A sum of squares for free fermions on a graph of eight sites and eight bonds

The c are fermion operators, and n = c†c. There are N particles. Enclose the lowest eigenvalue E₀ of
  (a) H = 2n₁ − n₂ − n₇ + 2n₈ − (c†₁c₂ + c†₂c₃ + c†₂c₄ + c†₃c₅ + c†₄c₆ + c†₅c₇ + c†₆c₇ + c†₇c₈ + h.c.); N = 3
  (b) H = −2n₃ − 2n₄ − 2n₅ − 2n₆ − (c†₁c₂ + 3c†₂c₃ + 3c†₂c₄ + c†₃c₅ + c†₄c₆ + 3c†₅c₇ + 3c†₆c₇ + c†₇c₈ + h.c.); N = 6

Bounds are rounded outwards (lower ones down, upper ones up). Unless stated otherwise, percentages come from the rounded numbers as printed.

(a) The aim is to write the energy as a constant plus squares A†A, whose means cannot be negative. H is unchanged by complex conjugation and the site permutations (3 4)(5 6) and (1 8)(2 7)(3 5)(4 6). Average the ground state over the group that these generate, and write ≃ between operators that then have equal means. Then H ≃ 4n₁ − 2n₂ − 4c†₁c₂ − 8c†₂c₃ − 4c†₃c₅. Take
  A₁ = 3c₃ − 9c₄ + 4c₅ + 15c₆ − 9c₇ + 2c₈
    A₁†A₁ = 9n₃ + 81n₄ + 16n₅ + 225n₆ + 81n₇ + 4n₈ − (27c†₃c₄ − 12c†₃c₅ − 45c†₃c₆ + 27c†₃c₇ − 6c†₃c₈ + 36c†₄c₅ + 135c†₄c₆ − 81c†₄c₇ + 18c†₄c₈ − 60c†₅c₆ + 36c†₅c₇ − 8c†₅c₈ + 135c†₆c₇ − 30c†₆c₈ + 18c†₇c₈ + h.c.) ≃ 4n₁ + 81n₂ + 331n₃ − 36c†₁c₂ + 76c†₁c₃ − 24c†₁c₅ − 342c†₂c₃ + 108c†₂c₅ + 66c†₃c₄ − 246c†₃c₅ + 18c†₃c₆
  A₂ = c₄ − 5c₇ + 21c₈
    A₂†A₂ = n₄ + 25n₇ + 441n₈ − (5c†₄c₇ − 21c†₄c₈ + 105c†₇c₈ + h.c.) ≃ 441n₁ + 25n₂ + n₃ − 210c†₁c₂ + 42c†₁c₅ − 10c†₂c₅
  A₃ = 3c†₁ + 12c†₂ + 8c†₃ + 4c†₄ + 4c†₅
    A₃†A₃ = 249 − 9n₁ − 144n₂ − 64n₃ − 16n₄ − 16n₅ − (36c†₁c₂ + 24c†₁c₃ + 12c†₁c₄ + 12c†₁c₅ + 96c†₂c₃ + 48c†₂c₄ + 48c†₂c₅ + 32c†₃c₄ + 32c†₃c₅ + 16c†₄c₅ + h.c.) ≃ 249 − 9n₁ − 144n₂ − 96n₃ − 72c†₁c₂ − 72c†₁c₃ − 24c†₁c₅ − 288c†₂c₃ − 96c†₂c₅ − 64c†₃c₄ − 64c†₃c₅ − 32c†₃c₆
  (Σn − 3) ≃ −3 + 2n₁ + 2n₂ + 4n₃, whose mean is 0
Let W = A₁†A₁ + A₂†A₂ + A₃†A₃ − 64(Σn − 3), and compare it with the energy term by term:
operator | coefficient in W | in 80H
c†₁c₂ | −36 − 210 − 72 = −318 | −320
c†₂c₃ | −342 − 288 = −630 | −640
c†₃c₅ | −246 − 64 = −310 | −320
n₁ | 4 + 441 − 9 − 64·2 = 308 | 320
n₂ | 81 + 25 − 144 − 64·2 = −166 | −160
n₃ | 331 + 1 − 96 − 64·4 = −20 | 0
c†₃c₄ | 66 − 64 = 2 | 0
c†₃c₆ | 18 − 32 = −14 | 0
c†₂c₅ | 108 − 10 − 96 = 2 | 0
c†₁c₅ | −24 + 42 − 24 = −6 | 0
c†₁c₃ | 76 − 72 = 4 | 0
1 | 249 − 64·(−3) = 441 | 0
So 80H ≃ W − 441 + 12n₁ + 6n₂ + 20n₃ − 2c†₁c₂ − 4c†₁c₃ + 6c†₁c₅ − 10c†₂c₃ − 2c†₂c₅ − 2c†₃c₄ − 10c†₃c₅ + 14c†₃c₆. As ⟨W⟩ ≥ 0 and products of n's have means in [0, 1] and the other terms in [−½, ½], E₀ ≥ (−441 − 1 − 2 − 3 − 5 − 1 − 1 − 5 − 7)/80 = −5.825.

For an upper bound, fill the orthogonal orbitals (−1, −3, −1, −1, 1, 1, 3, 1), (0, 0, 1, −1, 1, −1, 0, 0) and (1, 3, 2, 2, 2, 2, 3, 1). Then γᵢⱼ = ⟨c†ᵢcⱼ⟩ is the sum of vᵢvⱼ/|v|² over the orbitals v, so γ₁₁ = γ₈₈ = 5/72, γ₂₂ = γ₇₇ = 5/8, γ₃₃ = γ₄₄ = γ₅₅ = γ₆₆ = 29/72, γ₁₂ = γ₇₈ = 5/24, γ₂₃ = γ₂₄ = γ₅₇ = γ₆₇ = 7/24, γ₃₅ = γ₄₆ = 23/72. This gives −4·(5/24) − 8·(7/24) − 4·(23/72) = −40/9 from the hopping and 4·(5/72) − 2·(5/8) = −35/36 from the site terms. So ⟨H⟩ = −65/12 ≤ −5.4166.

Hence −5.825 ≤ E₀ ≤ −5.4166, a gap of 9.2% of the energy that the trial state gains by hopping (4.444). Numerically (uncertified) E₀ ≈ −5.4644, so the lower bound has 88% of the slack. Of the unrounded lower bound's slack in the ground state, in shares rounded to add up, the squares in turn hold 1%, 1%, under 1%, and the leftover terms 98%.

(b) Average as before. Then H ≃ −8n₃ − 4c†₁c₂ − 24c†₂c₃ − 4c†₃c₅. Take
  A₁ = c₄ − 3c₅ − 4c₆ + 7c₇ − 2c₈
    A₁†A₁ = n₄ + 9n₅ + 16n₆ + 49n₇ + 4n₈ − (3c†₄c₅ + 4c†₄c₆ − 7c†₄c₇ + 2c†₄c₈ − 12c†₅c₆ + 21c†₅c₇ − 6c†₅c₈ + 28c†₆c₇ − 8c†₆c₈ + 14c†₇c₈ + h.c.) ≃ 4n₁ + 49n₂ + 26n₃ − 28c†₁c₂ + 28c†₁c₃ − 4c†₁c₅ − 98c†₂c₃ + 14c†₂c₅ + 24c†₃c₄ − 8c†₃c₅ − 6c†₃c₆
  A₂ = 2c†₁ + c†₂
    A₂†A₂ = 5 − 4n₁ − n₂ − (2c†₁c₂ + h.c.) ≃ 5 − 4n₁ − n₂ − 4c†₁c₂
  A₃ = 3c†₃ − c†₄ + 20c†₅ + 2c†₆ + 13c†₇ + 2c†₈
    A₃†A₃ = 587 − 9n₃ − n₄ − 400n₅ − 4n₆ − 169n₇ − 4n₈ + (3c†₃c₄ − 60c†₃c₅ − 6c†₃c₆ − 39c†₃c₇ − 6c†₃c₈ + 20c†₄c₅ + 2c†₄c₆ + 13c†₄c₇ + 2c†₄c₈ − 40c†₅c₆ − 260c†₅c₇ − 40c†₅c₈ − 26c†₆c₇ − 4c†₆c₈ − 26c†₇c₈ + h.c.) ≃ 587 − 4n₁ − 169n₂ − 414n₃ − 52c†₁c₂ − 88c†₁c₃ − 8c†₁c₅ − 572c†₂c₃ − 52c†₂c₅ − 74c†₃c₄ − 116c†₃c₅ + 28c†₃c₆
  (Σn − 6) ≃ −6 + 2n₁ + 2n₂ + 4n₃, whose mean is 0
Let W = 3A₁†A₁ + 2A₂†A₂ + A₃†A₃ + 12(Σn − 6):
operator | in W | in 36H
c†₁c₂ | 3·(−28) + 2·(−4) − 52 = −144 | −144
c†₂c₃ | 3·(−98) − 572 = −866 | −864
c†₃c₅ | 3·(−8) − 116 = −140 | −144
n₃ | 3·26 − 414 + 12·4 = −288 | −288
c†₃c₆ | 3·(−6) + 28 = 10 | 0
c†₂c₅ | 3·14 − 52 = −10 | 0
c†₁c₅ | 3·(−4) − 8 = −20 | 0
c†₃c₄ | 3·24 − 74 = −2 | 0
c†₁c₃ | 3·28 − 88 = −4 | 0
n₂ | 3·49 + 2·(−1) − 169 + 12·2 = 0 | 0
n₁ | 3·4 + 2·(−4) − 4 + 12·2 = 24 | 0
1 | 2·5 + 587 + 12·(−6) = 525 | 0
So 36H ≃ W − 525 − 24n₁ + 4c†₁c₃ + 20c†₁c₅ + 2c†₂c₃ + 10c†₂c₅ + 2c†₃c₄ − 4c†₃c₅ − 10c†₃c₆. Thus E₀ ≥ (−525 − 24 − 2 − 10 − 1 − 5 − 1 − 2 − 5)/36 = −575/36 ≥ −15.9723.

For an upper bound, take the product (unnormalized; a ket lists its sites' occupations, and its own creation operators stand in the order of those sites):
  2|1110⟩ − 2|1101⟩ − 4|1011⟩ − |0111⟩ on sites 1, 2, 3 and 4, with ⟨c†₁c₂⟩ = 4/25, ⟨c†₂c₃⟩ = ⟨c†₂c₄⟩ = 8/25, ⟨n₃⟩ = ⟨n₄⟩ = 21/25
  |1110⟩ + 4|1101⟩ + 2|1011⟩ − 2|0111⟩ on sites 5, 6, 7 and 8, with ⟨c†₅c₇⟩ = ⟨c†₆c₇⟩ = 8/25, ⟨c†₇c₈⟩ = 4/25, ⟨n₅⟩ = ⟨n₆⟩ = 21/25
The blocks are created one after another. Between two of them, hopping has mean 0, and densities are independent. This gives −4·(4/25) − 24·(8/25) = −208/25 from the hopping and −8·(21/25) = −168/25 from the site terms. So ⟨H⟩ = −15.04.

Hence −15.9723 ≤ E₀ ≤ −15.04, a gap of 11% of the energy that the trial state gains by hopping (8.32). Numerically E₀ ≈ −15.1265, so the lower bound has 91% of the slack. The squares hold 11%, 1%, 1%, and the leftover terms 87%.